Bounds on the spin states of ions of spin 1/2 and 3/2 joined by a ligand at 120°

The cluster has six orbitals and eight electrons, with model parameters in eV:
- ion A: orbital d₁ at ε = −1; U = 3
- ligand L: orbitals x and y at ε = −6; U = 3, J = 0.6
- ion B: orbitals d₁, d₂ and d₃ at ε = −5; U = 3, J = 0.5
Each atom has Σ εᵢnᵢ + U Σ nᵢ↑nᵢ↓, plus Kanamori's (U − 5J/2)nᵢnⱼ − 2J Sᵢ·Sⱼ + J(c†ᵢ↑c†ᵢ↓cⱼ↓cⱼ↑ + h.c.) for each pair of its orbitals. The hopping −t Σσ (c†ᵢσ cⱼσ + h.c.) has t = 1.3 for A(d₁)–L(x); t = −1.3 for B(d₁)–L(x); t = 0.75 for A(d₁)–L(y) and B(d₁)–L(y).

E(S) is this finite model's lowest energy with total spin S, measured from −23.5 eV, the rounded minimum without hopping. Which spin is lowest, and how much of the Hilbert space does a proof need?

Bounds are rounded outwards (lower ones down, upper ones up, after a tiny safety margin that can shift even round values). Unless stated otherwise, differences and percentages come from the printed numbers.

Write n(s) for an atom with n electrons and spin s. The atomic multiplets used below are
- A: 0(0) at 0; 1(1/2) at −1; 2(0) at 1
- L: 2(1) at −10.8; 2(0) at −9.6 and −8.4; 3(1/2) at −12; 4(0) at −12
- B: 2(1) at −8.5; 3(3/2) at −10.5; 3(1/2) at −9; 4(1) at −8.5; 4(0) at −7.5

Sort the states of spin S into classes by the multiplet on each atom. If a state's parts have lengths xₖ, then ⟨H⟩ ≥ Σ fₖxₖ² − 2Σ τₖₗxₖxₗ, where fₖ is class k's atomic energy and τₖₗ, for l < k, is the norm of the hopping between two classes. So this comparison matrix's lowest eigenvalue bounds E(S) from below. H also conserves the parity of the electron count in each of {A(d₁), L(x), L(y), B(d₁)}, B(d₂) and B(d₃), so each parity sector can have its own matrix, and E(S) is at least the least of their bounds. Numerically a lowest state lies in (even, odd, odd) for S = 1 and 2. There the matrix has 12 classes for S = 1 and four classes for S = 2.

class | A L B | f | τ to earlier rows, S = 1 | τ to earlier rows, S = 2 | x² at the bound, S = 1 | true weight
1 | 1(1/2) 4(0) 3(3/2) | 0 | – | – | 0.290 | 0.580
2 | 1(1/2) 4(0) 3(1/2) | 1.5 | – | no such state | 0.101 | 0.002
3 | 1(1/2) 3(1/2) 4(1) | 2 | 1.50 to 1, 1.50 to 2 | 1.50 to 1 | 0.298 | 0.189
4 | 2(0) 3(1/2) 3(3/2) | 2 | 1.50 to 1 | 1.50 to 1 | 0.120 | 0.171
5 | 0(0) 4(0) 4(1) | 3 | 2.12 to 3 | no such state | 0.045 | 0.015
6 | 1(1/2) 3(1/2) 4(0) | 3 | 1.50 to 2 | no such state | 0.010 | <10⁻⁵
7 | 2(0) 3(1/2) 3(1/2) | 3.5 | 1.50 to 2 | no such state | 0.040 | 0.003
8 | 2(0) 4(0) 2(1) | 4 | 1.73 to 4, 1.23 to 7 | no such state | 0.017 | 0.008
9 | 2(0) 2(1) 4(1) | 5.2 | 1.50 to 3, 0.867 to 4, 1.23 to 7 | 1.50 to 3, 1.50 to 4 | 0.031 | 0.006
10 | 2(0) 2(1) 4(0) | 6.2 | 1.50 to 6, 1.50 to 7 | no such state | 0.003 | <10⁻⁵
11 | 2(0) 2(0) 4(1) | 6.4 | 1.50 to 3, 1.23 to 4, 0.867 to 7 | no such state | 0.025 | 0.019
12 | 2(0) 2(0) 4(1) | 7.6 | 1.50 to 3, 1.23 to 4, 0.867 to 7 | no such state | 0.020 | 0.007

With their entries unrounded, the matrices' lowest eigenvalues are at least −2.488 and −1.559. Next, keep all states below a cut in f. Alone they give an upper bound. Keeping their coupling to the rest, whose own block is replaced by floors from its comparison matrix, gives a lower bound. For S = 1 the cuts keep 1, 23, 60 and 96 of 105 states. The last row is a verified diagonalization, and the others took 0.2 s in all.

method | E(1) | E(2)
classes by charge alone | ≥ −2.785 | ≥ −1.607
classes by multiplet | ≥ −3.186 | ≥ −1.607
classes by multiplet and parity | ≥ −2.488 | ≥ −1.559
cut at 1 eV | [−2.488, 0.001] | [−1.559, 0.001]
cut at 3 eV | [−2.171, −1.346] | [−1.511, −1.346]
cut at 6 eV | [−1.638, −1.458] | [−1.511, −1.510]
cut at 10 eV | [−1.638, −1.637] | [−1.511, −1.510]
all states | [−1.6378, −1.6377] | [−1.5107, −1.5106]

For S = 1 the multiplet bound in the sector shown misses the last row's upper end by 0.8503 eV, or 52% of |E(1)|, which measures the gain from hopping. Making the true state's couplings between classes all negative accounts for 1% of the unrounded slack; that part is interference around loops of classes. Finer classes needn't help: for S = 1, splitting the charge classes by multiplet lowers the bound. The ground state is a triplet, as the same diagonalization puts the spins not shown at or above −0.99 eV, and the quintet is 127.0 to 127.2 meV higher. Given its upper bound, the rows down to classes by charge alone already exclude the other spin shown.

With every hopping scaled, the bound by multiplet and parity and a numerical eigenvector give these brackets.

factor | E(1) | E(2) | width/|E(1)|
0.25 | [−0.147, −0.135] | [−0.13521, −0.13442] | 8.9%
0.5 | [−0.632, −0.498] | [−0.4912, −0.4830] | 27%
1.5 | [−4.872, −3.085] | [−2.836, −2.734] | 58%
2 | [−7.722, −5.132] | [−4.204, −4.044] | 50%